Lowest level of a nonomino with repulsive, free and hard walls

A · B ·
C D E F
G H I ·

In the union of these 9 unit squares, a particle has the energy ∫|∇ψ|² + ∮αψ², so that ∂ψ/∂n + αψ = 0 on the boundary. Here α = ∞ (hard, ψ = 0) along the bottom of GHI and the top of F; α = 0 (free, or Neumann) along the right of A and the top of B; and α = 2 on every other wall. Bound the lowest eigenvalue λ, in the continuum. How does λ respond to a change of one wall?

Bounds are rounded outwards (lower ones down, upper ones up). Gaps come from the printed bounds.

Along a straight run of squares, the energy per unit probability is at least the lowest level of an interval with the same length and end coefficients.

direction | runs | length | α at the ends | level ≥
along x | A | 1 | 0, 2 | 1.159
along x | B | 1 | 2, 2 | 2.960
along x | CDEF | 4 | 2, 2 | 0.399
along x | GHI | 3 | 2, 2 | 0.631
along y | ACG | 3 | 2, ∞ | 0.819
along y | BEI | 3 | 0, ∞ | 0.274
along y | DH | 2 | 2, ∞ | 1.651
along y | F | 1 | 2, ∞ | 5.239

No square's two runs are cheaper than E's, so slicing gives λ ≥ 0.673.

From above, try a piecewise bilinear ψ with these corner values:

 2  5  0  2  ·
 6 10  5  0  0
 5 12 10  3  0
 0  0  0  0  ·

Summed over A to I, ∫|∇ψ|² = (196 + 76 + 192 + 156 + 316 + 36 + 556 + 736 + 376)/6 = 440 and ∫ψ² = (1288 + 136 + 2544 + 3156 + 886 + 36 + 916 + 1456 + 556)/36 = 1829/6. The integral of ψ² is 143 where α = 2. So λ ≤ 4356/1829 ≤ 2.382.

Hersch's method gives each shared edge its own number p, and adds p∫ψ² over that edge to the energy on one side and −p∫ψ² on the other, which changes nothing in total. Each square then separates into intervals with these Robin coefficients at their ends (α at walls), and λ is at least the lowest square's level. The table gives each interval's two coefficients and its ground state, with rounded constants and coordinates measured within the square, and adds up the exact levels, each rounded down.

square | x ends: ground state | y ends: ground state | level ≥
A | (2, 0): cos(1.08(1−x)) | (−0.24, 2): sin(0.889(1−y) + 0.42) | 1.159 + 0.790 = 1.949
B | (2, 2): cos(1.72x − 0.86) | (−0.77, 0): cosh(1.01(1−y)) | 2.960 − 1.015 = 1.945
C | (2, 0.05): sin(1.11x + 0.51) | (0.54, 0.24): cos(0.845y − 0.57) | 1.230 + 0.714 = 1.944
D | (−0.05, 0.18): cos(0.340x + 0.15) | (0.53, 2): cos(1.35y − 0.37) | 0.115 + 1.824 = 1.939
E | (−0.18, 1.82): sin(0.912(1−x) + 0.46) | (0.47, 0.77): cos(1.05y − 0.42) | 0.830 + 1.106 = 1.936
F | (−1.82, 2): sinh(1.82(1−x) + 1.5) | (2, ∞): sin(2.29(1−y)) | −3.296 + 5.239 = 1.943
G | (2, −0.3): sin(0.831x + 0.39) | (∞, −0.54): sin(1.12y) | 0.689 + 1.259 = 1.948
H | (0.3, 0.4): cos(0.812x − 0.35) | (∞, −0.53): sin(1.13y) | 0.659 + 1.284 = 1.943
I | (−0.4, 2): sin(0.718(1−x) + 0.34) | (∞, −0.47): sin(1.20y) | 0.515 + 1.431 = 1.946

Hence λ ≥ 1.936, set by E. Subdividing tightens this. Each row below uses the optimal p on its grid for the lower bound, and Rayleigh–Ritz with piecewise biquadratic functions for the upper one. Graded parts grow as 1:3:5:… from both ends.

parts per side | numbers p | functions | lower | upper | gap/upper | time
1 | 10 | 43 | 1.943 | 2.036 | 4.6% | 9 ms
2 equal | 56 | 159 | 1.964 | 2.020 | 2.8% | 20 ms
4 graded | 256 | 607 | 1.985 | 2.009 | 1.2% | 30 ms
8 graded | 1088 | 2367 | 1.9951 | 2.0043 | 0.46% | 0.1 s
16 graded | 4480 | 9343 | 1.9992 | 2.0030 | 0.19% | 0.5 s

With a single wall changed, the same two methods give these enclosures of λ, for seven of the twelve walls.

wall | α | lower | upper
top of B | 0 → ∞ | 2.031 | 2.036
bottom of GHI | ∞ → 0 | 0.9906 | 0.9923
right of A | 0 → ∞ | 2.237 | 2.259
top of F | ∞ → 0 | 1.834 | 1.836
left of ACG | 2 → 0 | 1.229 | 1.231
top of D | 2 → 0 | 1.579 | 1.585
right of B | 2 → 0 | 1.820 | 1.847